Completing the square for a linear-plus-quartic potential on the line

(a) A particle on the line has H = −d²/dx² + V with V = 4x⁴ + 2|x| (ħ²/2m = 1). E₀ is its lowest energy. Bound E₀ from below by factorizing H, and from above by a trial state.
(b) E₀ is its lowest energy among odd states. The rest is as in (a).

Bounds are rounded outwards (lower ones down, upper ones up). Gaps, and the percentages by which bounds miss, come from the rounded numbers as printed.

(a) The ground state has no node, so work among even states. By symmetry all formulas are written for x > 0.

For real W(x), integrating ‖ψ′ + Wψ‖² by parts gives H = A†A + U, with A = d/dx + W and U = V + W′ − W² (W(0) = 0 leaves no boundary term). As A†A ≥ 0, E₀ ≥ inf U, and a number lies under U if the difference can be written with no negative term.

With W = ax, U = 4x⁴ − a²x² + 2x + a, and inf U is largest near a = 2.18. For W = 11x/5,
  W′ = 11/5 and W² = 121x²/25
  U = 4x⁴ − 121x²/25 + 2x + 11/5
  U − 43/20 = 4x⁴ − 121x²/25 + 2x + 1/20 = (x − 13/20)²(4x² + 26x/5 + 47/500) + (17/125)(x − 11/40)² ≥ 0
so E₀ ≥ 43/20 = 2.15.

Upper bound. The mean energy of any trial state is at least E₀. The state ψ = e^(−a²x²/2) has ⟨xⁿ⁺²⟩/⟨xⁿ⟩ = (n + 1)/(2a²) and ⟨x⟩ = 1/(√π·a), and kinetic energy a²/2. So ⟨H⟩ = a²/2 + 3/a⁴ + 2/(√π·a), which has a minimum near a = 1.60, and a = 8/5 gives E₀ ≤ 32/25 + 1875/4096 + 5/(4√π) < 2.444.

So 2.150 ≤ E₀ ≤ 2.444, a gap of 12% of the zero-point energy. Numerically (uncertified) E₀ ≈ 2.4294. On the same scale the lower bound misses it by 12%, and the upper by 0.60%. In the numerical state, ⟨A†A⟩ makes up 10% of E₀ − 43/20 and ⟨U − 43/20⟩ the other 90%.

(b) Writing ψ = xf(|x|) makes f a radial function in 3 dimensions, with ∇²f = f″ + 2f′/x and weight x². Below, x stands for |x|.

For real W(x), integrating ‖f′ + Wf‖² by parts gives H = A†A + U, with A = d/dx + W and U = V + div W − W², where div W = W′ + 2W/x (it is enough to treat f that vanish near x = 0).

With W = ax, U = 4x⁴ − a²x² + 2x + 3a, and inf U is largest near a = 2.48. For W = 5x/2,
  div W = 15/2 and W² = 25x²/4
  U = 4x⁴ − 25x²/4 + 2x + 15/2
  U − 67/10 = 4x⁴ − 25x²/4 + 2x + 4/5 = (x − 4/5)²(4x² + 32x/5 + 119/100) + (6/25)(x − 2/5)² ≥ 0
so E₀ ≥ 67/10 = 6.7.

With W = bx² + ax, U = (4 − b²)x⁴ − 2abx³ − a²x² + (4b + 2)x + 3a, and inf U is largest near a = 2.33 and b = 0.397. For W = x²/3 + 7x/3,
  div W = 4x/3 + 7 and W² = x⁴/9 + 14x³/9 + 49x²/9
  U = 35x⁴/9 − 14x³/9 − 49x²/9 + 10x/3 + 7
  U − 111/16 = 35x⁴/9 − 14x³/9 − 49x²/9 + 10x/3 + 1/16 = (x − 5/6)²(35x²/9 + 133x/27 + 7/108) + 5x/243 + 17/972 ≥ 0
so E₀ ≥ 111/16 > 6.937.

With W = kx² + bx + a, U = (4 − k²)x⁴ − 2bkx³ − (2ak + b²)x² + (−2ab + 4k + 2)x + 3b − a² + 2a/x, and inf U is largest near a = 0.226, b = 1.46 and k = 1.20. For W = 49x²/40 + 57x/40 + 19/80,
  div W = 49x/10 + 171/40 + 19/(40x) and W² = 2401x⁴/1600 + 2793x³/800 + 209x²/80 + 1083x/1600 + 361/6400
  U = 3999x⁴/1600 − 2793x³/800 − 209x²/80 + 9957x/1600 + 26999/6400 + 19/(40x)
  x(U − 11681/1600) = 3999x⁵/1600 − 2793x⁴/800 − 209x³/80 + 9957x²/1600 − 789x/256 + 19/40 = (x − 1)²[(3999/1600)x(x − 1/3)² + (2539/800)(x − 3/8)² + 11x/1920 + 119/51200] + (75/1024)(x − 3/5)² ≥ 0
so E₀ ≥ 11681/1600 > 7.300.

Upper bound. The state f = e^(−a²x²/2) has ⟨xⁿ⁺²⟩/⟨xⁿ⟩ = (n + 3)/(2a²) and ⟨x⟩ = 2/(√π·a), and kinetic energy 3a²/2. So ⟨H⟩ = 3a²/2 + 15/a⁴ + 4/(√π·a), which has a minimum near a = 1.69, and a = 5/3 gives E₀ ≤ 25/6 + 243/125 + 12/(5√π) < 7.465.

So 7.300 ≤ E₀ ≤ 7.465, a gap of 2.2% of the height above the bottom of the well. Numerically (uncertified) E₀ ≈ 7.4095. On the same scale the lower bounds 6.700, 6.937 and 7.300 miss it by 9.6%, 6.4% and 1.5%, and the upper by 0.75%. In the numerical state, and for the last W, ⟨A†A⟩ makes up 2% of E₀ − 11681/1600 and ⟨U − 11681/1600⟩ the other 98%.